A lower bound worked in full for H₃GeNH₂ with Ge–H4 and Ge–H5 at 2.2 Å, (4e, 4o)

The model geometry is Cs, with these bond lengths in Å: Ge–N 1.83; N–H1, N–H2 1.01; Ge–H3 1.55; Ge–H4, Ge–H5 1.54. Angles: H3–Ge–N 115°, H4–Ge–N 107°, H1–N–Ge 116°. Dihedrals: H3–Ge–N–H1 66°, H4–Ge–N–H1 −55°, H5–Ge–N–H1 −173°. From there Ge–H4 and Ge–H5 are set to 2.2 Å, the pieces moving rigidly. H is the Coulomb Hamiltonian of 4 electrons in the 4 natural orbitals of a ¹A′ CASSCF/cc-pVDZ solution, with 20 inner orbitals (15 a′, 5 a″) kept full.

Orbitals (Cs labels; main atomic weights):
1 (a′): σ(Ge–H4, Ge–H5); H4/H5 1s 48%, Ge 4p 26%
2 (a″): σ(Ge–H4, Ge–H5); H4/H5 1s 61%, Ge 4p 37%
3 (a′): σ*(Ge–H4, Ge–H5); H4/H5 1s 51%, Ge 4s 23%
4 (a″): σ*(Ge–H4, Ge–H5); Ge 4p 58%, H4/H5 1s 38%

With E_pq = Σ_σ a†_pσ a_qσ, and leaving out the constant energy of the nuclei and inner orbitals, H = Σ h_pq E_pq + ½ Σ (pq|rs)(E_pq E_rs − δ_qr E_ps). The integrals below, rounded to whole millihartrees (mEh), define this finite model, whose lower bounds say nothing about the continuum. Those not related to them by permutation symmetry are zero.
h₁₁ = −1285, h₂₂ = −1221, h₃₃ = −1043, h₄₄ = −924, h₁₃ = 27, h₂₄ = −10
(11|11) = 335, (22|22) = 330, (33|33) = 359, (44|44) = 347, (11|22) = 321, (11|33) = 339, (11|44) = 321, (22|33) = 330, (22|44) = 325, (33|44) = 336
(12|12) = 122, (13|13) = 85, (14|14) = 47, (23|23) = 81, (24|24) = 77, (34|34) = 112
(11|13) = −8, (11|24) = 9, (12|14) = 34, (12|23) = 75, (12|34) = 111, (13|22) = 28, (13|24) = 71, (13|33) = 8, (13|44) = 4, (14|23) = 57, (14|34) = 38, (22|24) = 28, (23|34) = 76, (24|33) = 29, (24|44) = 2

Enclose its lowest singlet energy E by a trial state and a certificate short enough to check.

Energy bounds are rounded outwards (lower ones down, upper ones up), and floors on eigenvalues and the certificate's constant are rounded down. Gaps come from the printed energies.

The determinant Φ with occupations |2200⟩ has E₀ = 2h₁₁ + 2h₂₂ + (11|11) + (22|22) + 4(11|22) − 2(12|12) = −3307. These orthogonal functions have its spin:
E₃₂²Φ/2, with coupling to Φ (23|23) = 81, lies −2h₂₂ + 2h₃₃ − (22|22) + (33|33) − 4(11|22) + 4(11|33) + 2(12|12) − 2(13|13) = 531 above it
E₃₁E₄₂Φ, with squared norm 4 and coupling to Φ 4(13|24) − 2(14|23) = 170
E₄₁²Φ/2, with coupling to Φ (14|14) = 47
E₃₁²Φ/2, with coupling to Φ (13|13) = 85
E₄₂²Φ/2, with coupling to Φ (24|24) = 77
On Φ and these, H − E₀ has the lower triangle [0; 81, 531; 170, −336, 3148; 47, 0, −336, 840; 85, 122, 62, 112, 626; 77, 112, 62, 122, 0, 761]. The coefficients 1, −0.15, −0.07, −0.06, −0.08, −0.06 give E ≤ −3307 − 41.2029/1.0557 ≤ −3346.02. Full CI, which is numerically exact, gives E ≤ −3370.503, so the correlation energy E₀ − E is 63.503 mEh.

On 4 electrons, H is a sum over pairs of K = (h + h′)/3 + v, where h and h′ act on the pair's two electrons and v is their repulsion. A singlet has on average 3 singlet and 3 triplet pairs. Each costs at least K's lowest eigenvalue for its spin (the D condition). The normalized pair 11 has 2×(−1285)/3 + 335 = −521.7, and 12 has (−1285 − 1221)/3 + 321 ± 122. Here are K's blocks, as rounded lower triangles, each with a floor on its eigenvalues that was proved by exact elimination.
Singlet 11, 13, 22, 24, 33, 44: [−521.7; 1.4, −352.0; 122.0, 106.1, −484.0; 48.1, 168.0, 34.9, −313.0; 85.0, 24.0, 81.0, 107.5, −336.3; 47.0, 53.7, 77.0, −1.9, 112.0, −269.0] ≥ −653.8
Singlet 12, 14, 23, 34: [−392.3; 39.7, −368.3; 112.0, 182.0, −343.7; 128.0, 51.0, 101.7, −207.7] ≥ −555.6
Triplet 12, 14, 23, 34: [−636.3; −28.3, −462.3; 38.0, 40.0, −505.7; 14.0, −25.0, 50.3, −431.7] ≥ −654.5
Triplet 13, 24: [−522.0; 54.0, −467.0] ≥ −555.1
So E ≥ −3×653.8 − 3×654.5 = −3924.9, a gap of 873% of the correlation energy.

Holes give the Q condition. The full shell has the Fock elements F₁₁ = −1285 + 335 + 2×321 − 122 + 2×339 − 85 + 2×321 − 47 = 758, F₂₂ = −1221 + 330 + 2×321 − 122 + 2×330 − 81 + 2×325 − 77 = 781, F₃₃ = −1043 + 359 + 2×339 − 85 + 2×330 − 81 + 2×336 − 112 = 1048, F₄₄ = −924 + 347 + 2×321 − 47 + 2×325 − 77 + 2×336 − 112 = 1151, F₁₃ = −22 and F₂₄ = −14, and the energy tr(h + F) = −735. Its 4 holes have −F for h and the same repulsion, and form 3 singlet and 3 triplet pairs.
Singlet 11, 13, 22, 24, 33, 44: [−170.3; −0.9, −178.0; 122.0, 106.1, −190.7; 48.1, 168.0, 46.2, −242.0; 85.0, 21.7, 81.0, 107.5, −339.7; 47.0, 53.7, 77.0, 9.4, 112.0, −420.3] ≥ −527.0
Singlet 12, 14, 23, 34: [−70.0; 47.7, −268.3; 110.3, 182.0, −198.7; 128.0, 49.3, 109.7, −285.0] ≥ −428.4
Triplet 12, 14, 23, 34: [−314.0; −20.3, −362.3; 39.7, 40.0, −360.7; 14.0, −26.7, 42.3, −509.0] ≥ −528.4
Triplet 13, 24: [−348.0; 54.0, −396.0] ≥ −431.1
So E ≥ −735 − 3×527.0 − 3×528.4 = −3901.2, a gap of 836%.

Subtracting squares first does better. Let γ_pq = ⟨E_pq⟩ and Γ_pq,rs = Σ_στ ⟨a†_pσ a†_qτ a_sτ a_rσ⟩ = Γ_qp,sr = Γ_rs,pq in a real state, so that ⟨H⟩ = Σ h_pq γ_pq + ½ Σ (pr|qs) Γ_pq,rs. ‖B‖² is ⟨B†B⟩ summed over any spin components, P†_pq = a†_p↑a†_q↓ + a†_q↑a†_p↓ (one term if p = q), and σ_pq = a†_p σ a_q with Pauli's matrices.
s₁ = ‖P†₁₂ + 0.72P†₂₃ + 0.42P†₁₄ + 0.25P†₃₄‖² = 3.5146 − 1.1764γ₁₁ − 1.5184γ₂₂ − 0.5809γ₃₃ − 0.2389γ₄₄ − 1.65γ₁₃ − 1.2γ₂₄ + Γ₁₂,₁₂ + Γ₁₂,₂₁ + 0.1764Γ₁₄,₁₄ + 0.1764Γ₁₄,₄₁ + 0.5184Γ₂₃,₂₃ + 0.5184Γ₂₃,₃₂ + 0.0625Γ₃₄,₃₄ + 0.0625Γ₃₄,₄₃ + 0.84Γ₁₂,₁₄ + 1.44Γ₁₂,₂₃ + 1.44Γ₁₂,₃₂ + 0.5Γ₁₂,₃₄ + 0.84Γ₁₂,₄₁ + 0.5Γ₁₂,₄₃ + 0.6048Γ₁₄,₂₃ + 0.6048Γ₁₄,₃₂ + 0.21Γ₁₄,₃₄ + 0.21Γ₁₄,₄₃ + 0.36Γ₂₃,₃₄ + 0.36Γ₂₃,₄₃
s₂ = ‖P†₂₂ + 0.75P†₁₁ + 0.27P†₃₃ + 0.16P†₄₄‖² = 1.661 − 0.5625γ₁₁ − γ₂₂ − 0.0729γ₃₃ − 0.0256γ₄₄ + 0.28125Γ₁₁,₁₁ + 0.5Γ₂₂,₂₂ + 0.03645Γ₃₃,₃₃ + 0.0128Γ₄₄,₄₄ + 0.75Γ₁₁,₂₂ + 0.2025Γ₁₁,₃₃ + 0.12Γ₁₁,₄₄ + 0.27Γ₂₂,₃₃ + 0.16Γ₂₂,₄₄ + 0.0432Γ₃₃,₄₄
s₃ = ‖E₁₂ + E₃₄ + 0.76E₂₃ + 0.1E₃₂‖² = 1.01γ₂₂ + 0.5776γ₃₃ + γ₄₄ + 0.2γ₂₄ + Γ₁₂,₂₁ + 0.5876Γ₂₃,₃₂ + Γ₃₄,₄₃ + 0.2Γ₁₂,₂₃ + 1.52Γ₁₃,₂₂ + 2Γ₁₄,₂₃ + 0.152Γ₂₂,₃₃ + 0.2Γ₂₃,₃₄ + 1.52Γ₂₄,₃₃
s₄ = ‖E₂₄ + 0.8E₁₃ + 0.27E₃₁ + 0.24E₄₂‖² = 0.0729γ₁₁ + 0.0576γ₂₂ + 0.64γ₃₃ + γ₄₄ + 0.7129Γ₁₃,₃₁ + 1.0576Γ₂₄,₄₂ + 0.432Γ₁₁,₃₃ + 0.924Γ₁₂,₃₄ + 1.7296Γ₁₄,₃₂ + 0.48Γ₂₂,₄₄
s₅ = ‖P†₁₁ + 0.87P†₁₃ + 0.73P†₂₄ + 0.15P†₃₃‖² = 3.6021 − 1.7569γ₁₁ − 0.5329γ₂₂ − 0.7794γ₃₃ − 0.5329γ₄₄ − 2.001γ₁₃ + 0.5Γ₁₁,₁₁ + 0.7569Γ₁₃,₁₃ + 0.7569Γ₁₃,₃₁ + 0.5329Γ₂₄,₂₄ + 0.5329Γ₂₄,₄₂ + 0.01125Γ₃₃,₃₃ + 1.74Γ₁₁,₁₃ + 1.46Γ₁₁,₂₄ + 0.15Γ₁₁,₃₃ + 1.2702Γ₁₃,₂₄ + 0.261Γ₁₃,₃₃ + 1.2702Γ₁₃,₄₂ + 0.219Γ₂₄,₃₃
s₆ = ‖P†₂₂ + 0.85P†₂₄ + 0.83P†₁₃ + 0.16P†₃₃‖² = 3.8484 − 0.6889γ₁₁ − 1.7225γ₂₂ − 0.7145γ₃₃ − 0.7225γ₄₄ − 0.2656γ₁₃ − 1.7γ₂₄ + 0.6889Γ₁₃,₁₃ + 0.6889Γ₁₃,₃₁ + 0.5Γ₂₂,₂₂ + 0.7225Γ₂₄,₂₄ + 0.7225Γ₂₄,₄₂ + 0.0128Γ₃₃,₃₃ + 1.66Γ₁₃,₂₂ + 1.411Γ₁₃,₂₄ + 0.2656Γ₁₃,₃₃ + 1.411Γ₁₃,₄₂ + 1.7Γ₂₂,₂₄ + 0.16Γ₂₂,₃₃ + 0.272Γ₂₄,₃₃
s₇ = ‖σ₁₁ + 0.76σ₂₂‖² = 3γ₁₁ + 1.7328γ₂₂ − 3Γ₁₁,₁₁ − 1.52Γ₁₂,₁₂ − 3.04Γ₁₂,₂₁ − 1.7328Γ₂₂,₂₂
s₈ = ‖P†₁₂ − 0.98P†₂₃ − 0.83P†₁₄ + 0.21P†₃₄‖² = 5.3868 − 1.6889γ₁₁ − 1.9604γ₂₂ − 1.0045γ₃₃ − 0.733γ₄₄ + 2.3086γ₁₃ + 2.0716γ₂₄ + Γ₁₂,₁₂ + Γ₁₂,₂₁ + 0.6889Γ₁₄,₁₄ + 0.6889Γ₁₄,₄₁ + 0.9604Γ₂₃,₂₃ + 0.9604Γ₂₃,₃₂ + 0.0441Γ₃₄,₃₄ + 0.0441Γ₃₄,₄₃ − 1.66Γ₁₂,₁₄ − 1.96Γ₁₂,₂₃ − 1.96Γ₁₂,₃₂ + 0.42Γ₁₂,₃₄ − 1.66Γ₁₂,₄₁ + 0.42Γ₁₂,₄₃ + 1.6268Γ₁₄,₂₃ + 1.6268Γ₁₄,₃₂ − 0.3486Γ₁₄,₃₄ − 0.3486Γ₁₄,₄₃ − 0.4116Γ₂₃,₃₄ − 0.4116Γ₂₃,₄₃
s₉ = ‖σ₁₃ + 0.77σ₂₄ − 0.23σ₃₁ − 0.19σ₄₂‖² = 0.1587γ₁₁ + 0.1083γ₂₂ + 3γ₃₃ + 1.7787γ₄₄ − 2.1058Γ₁₃,₁₃ − 1.0529Γ₁₃,₃₁ − 1.258Γ₂₄,₂₄ − 0.629Γ₂₄,₄₂ + 1.38Γ₁₁,₃₃ + 0.7342Γ₁₂,₃₄ + 1.4684Γ₁₂,₄₃ − 3.2548Γ₁₄,₂₃ − 1.6274Γ₁₄,₃₂ + 0.8778Γ₂₂,₄₄
s₁₀ = ‖E₁₄ − 0.22E₁₂ + 0.07E₃₂ + 0.07E₄₁‖² = 0.0049γ₁₁ + 0.0533γ₂₂ + γ₄₄ − 0.44γ₂₄ + 0.0484Γ₁₂,₂₁ + 1.0049Γ₁₄,₄₁ + 0.0049Γ₂₃,₃₂ − 0.0308Γ₁₁,₂₄ + 0.14Γ₁₁,₄₄ − 0.0308Γ₁₂,₂₃ − 0.44Γ₁₂,₄₁ + 0.14Γ₁₂,₄₃ + 0.0098Γ₁₃,₄₂

In ⟨H⟩ − 108.5s₁ − 154.2s₂ − 22s₃ − 39s₄ − 33s₅ − 58s₆ − 8.3s₇ − 15.8s₈ − 5s₉ − 30s₁₀, these coefficients change:
constant: −3.5146×108.5 − 1.661×154.2 − 3.6021×33 − 3.8484×58 − 5.3868×15.8 ≥ −1064.65
γ₁₁: −1285 + 1.1764×108.5 + 0.5625×154.2 − 0.0729×39 + 1.7569×33 + 0.6889×58 − 3×8.3 + 1.6889×15.8 − 0.1587×5 − 0.0049×30 ≈ −974.69
γ₂₂: −1221 + 1.5184×108.5 + 154.2 − 1.01×22 − 0.0576×39 + 0.5329×33 + 1.7225×58 − 1.7328×8.3 + 1.9604×15.8 − 0.1083×5 − 0.0533×30 ≈ −794.58
γ₃₃: −1043 + 0.5809×108.5 + 0.0729×154.2 − 0.5776×22 − 0.64×39 + 0.7794×33 + 0.7145×58 + 1.0045×15.8 − 3×5 ≈ −938.37
γ₄₄: −924 + 0.2389×108.5 + 0.0256×154.2 − 22 − 39 + 0.5329×33 + 0.7225×58 + 0.733×15.8 − 1.7787×5 − 30 ≈ −922.95
γ₁₃: 54 + 1.65×108.5 + 2.001×33 + 0.2656×58 − 2.3086×15.8 ≈ 277.99
γ₂₄: −20 + 1.2×108.5 − 0.2×22 + 1.7×58 − 2.0716×15.8 + 0.44×30 ≈ 184.87
Γ₁₁,₁₁: 167.5 − 0.28125×154.2 − 0.5×33 + 3×8.3 ≈ 132.53
Γ₁₂,₁₂: 321 − 108.5 + 1.52×8.3 − 15.8 ≈ 209.32
Γ₁₂,₂₁: 122 − 108.5 − 22 + 3.04×8.3 − 15.8 − 0.0484×30 = −0.52
Γ₁₃,₁₃: 339 − 0.7569×33 − 0.6889×58 + 2.1058×5 ≈ 284.6
Γ₁₃,₃₁: 85 − 0.7129×39 − 0.7569×33 − 0.6889×58 + 1.0529×5 ≈ −2.47
Γ₁₄,₁₄: 321 − 0.1764×108.5 − 0.6889×15.8 ≈ 290.98
Γ₁₄,₄₁: 47 − 0.1764×108.5 − 0.6889×15.8 − 1.0049×30 ≈ −13.17
Γ₂₂,₂₂: 165 − 0.5×154.2 − 0.5×58 + 1.7328×8.3 ≈ 73.28
Γ₂₃,₂₃: 330 − 0.5184×108.5 − 0.9604×15.8 ≈ 258.58
Γ₂₃,₃₂: 81 − 0.5184×108.5 − 0.5876×22 − 0.9604×15.8 − 0.0049×30 ≈ −3.49
Γ₂₄,₂₄: 325 − 0.5329×33 − 0.7225×58 + 1.258×5 ≈ 271.8
Γ₂₄,₄₂: 77 − 1.0576×39 − 0.5329×33 − 0.7225×58 + 0.629×5 ≈ −20.59
Γ₃₃,₃₃: 179.5 − 0.03645×154.2 − 0.01125×33 − 0.0128×58 ≈ 172.77
Γ₃₄,₃₄: 336 − 0.0625×108.5 − 0.0441×15.8 ≈ 328.52
Γ₃₄,₄₃: 112 − 0.0625×108.5 − 22 − 0.0441×15.8 ≈ 82.52
Γ₄₄,₄₄: 173.5 − 0.0128×154.2 ≈ 171.53
Γ₁₁,₁₃: −16 − 1.74×33 = −73.42
Γ₁₁,₂₂: 122 − 0.75×154.2 = 6.35
Γ₁₁,₂₄: 68 − 1.46×33 + 0.0308×30 ≈ 20.74
Γ₁₁,₃₃: 85 − 0.2025×154.2 − 0.432×39 − 0.15×33 − 1.38×5 ≈ 25.08
Γ₁₁,₄₄: 47 − 0.12×154.2 − 0.14×30 ≈ 24.3
Γ₁₂,₁₄: 18 − 0.84×108.5 + 1.66×15.8 ≈ −46.91
Γ₁₂,₂₃: 150 − 1.44×108.5 − 0.2×22 + 1.96×15.8 + 0.0308×30 ≈ 21.25
Γ₁₂,₃₂: 56 − 1.44×108.5 + 1.96×15.8 ≈ −69.27
Γ₁₂,₃₄: 142 − 0.5×108.5 − 0.924×39 − 0.42×15.8 − 0.7342×5 ≈ 41.41
Γ₁₂,₄₁: 68 − 0.84×108.5 + 1.66×15.8 + 0.44×30 ≈ 16.29
Γ₁₂,₄₃: 114 − 0.5×108.5 − 0.42×15.8 − 1.4684×5 − 0.14×30 ≈ 41.57
Γ₁₃,₂₂: 150 − 1.52×22 − 1.66×58 = 20.28
Γ₁₃,₂₄: 222 − 1.2702×33 − 1.411×58 ≈ 98.25
Γ₁₃,₃₃: 16 − 0.261×33 − 0.2656×58 ≈ −8.02
Γ₁₃,₄₂: 114 − 1.2702×33 − 1.411×58 − 0.0098×30 ≈ −10.05
Γ₁₄,₂₃: 222 − 0.6048×108.5 − 2×22 − 1.6268×15.8 + 3.2548×5 ≈ 102.95
Γ₁₄,₃₂: 142 − 0.6048×108.5 − 1.7296×39 − 1.6268×15.8 + 1.6274×5 ≈ −8.64
Γ₁₄,₃₄: 8 − 0.21×108.5 + 0.3486×15.8 ≈ −9.28
Γ₁₄,₄₃: 76 − 0.21×108.5 + 0.3486×15.8 ≈ 58.72
Γ₂₂,₂₄: 56 − 1.7×58 = −42.6
Γ₂₂,₃₃: 81 − 0.27×154.2 − 0.152×22 − 0.16×58 ≈ 26.74
Γ₂₂,₄₄: 77 − 0.16×154.2 − 0.48×39 − 0.8778×5 ≈ 29.22
Γ₂₃,₃₄: 152 − 0.36×108.5 − 0.2×22 + 0.4116×15.8 ≈ 115.04
Γ₂₃,₄₃: 58 − 0.36×108.5 + 0.4116×15.8 ≈ 25.44
Γ₂₄,₃₃: 152 − 1.52×22 − 0.219×33 − 0.272×58 ≈ 95.56
Γ₃₃,₄₄: 112 − 0.0432×154.2 ≈ 105.34
Sharing each, unrounded, among its equal moments gives new integrals, and a new K.
Singlet 11, 13, 22, 24, 33, 44: [−384.73; 13.61, −355.56; 6.35, 14.34, −383.15; 14.67, 44.10, 13.45, −321.30; 25.08, 59.85, 26.74, 67.57, −280.05; 24.30, 53.74, 29.22, 46.40, 105.34, −272.25] ≥ −390.67
Singlet 12, 14, 23, 34: [−380.96; 15.50, −354.74; 22.32, 47.15, −322.56; 41.49, 71.05, 101.05, −209.40] ≥ −390.55
Triplet 12, 14, 23, 34: [−379.92; −0.79, −328.40; −1.07, 55.80, −315.57; −0.08, 12.33, 13.99, −374.44] ≥ −379.96
Triplet 13, 24: [−350.62; 54.15, −280.12] ≥ −379.99
So E ≥ −1064.65 − 3×390.67 − 3×379.99 = −3376.63, a gap of 9.6%, and with the short trial state −3376.63 ≤ E ≤ −3346.02.

What each square buys, with the weights optimized afresh each time:
square | E ≥ with those up to it | E ≥ with all but it
s₁ | −3623 | −3606
s₂ | −3465.4 | −3590
s₃ | −3450.9 | −3403.5
s₄ | −3439.0 | −3411.8
s₅ | −3429.0 | −3399.3
s₆ | −3418.9 | −3427.0
s₇ | −3403.6 | −3417.8
s₈ | −3383.1 | −3399.5
s₉ | −3380.4 | −3383.1
s₁₀ | −3375.6 | −3380.4

A semidefinite program over all squares of aa, a†a† and a†a (DQG) certifies −3370.919 (a gap of 0.66%, in 0.02 s). Adding T1 and T2′, the sums of two squares of cubic operators whose three-electron terms cancel, gives −3370.504 (exact but for rounding).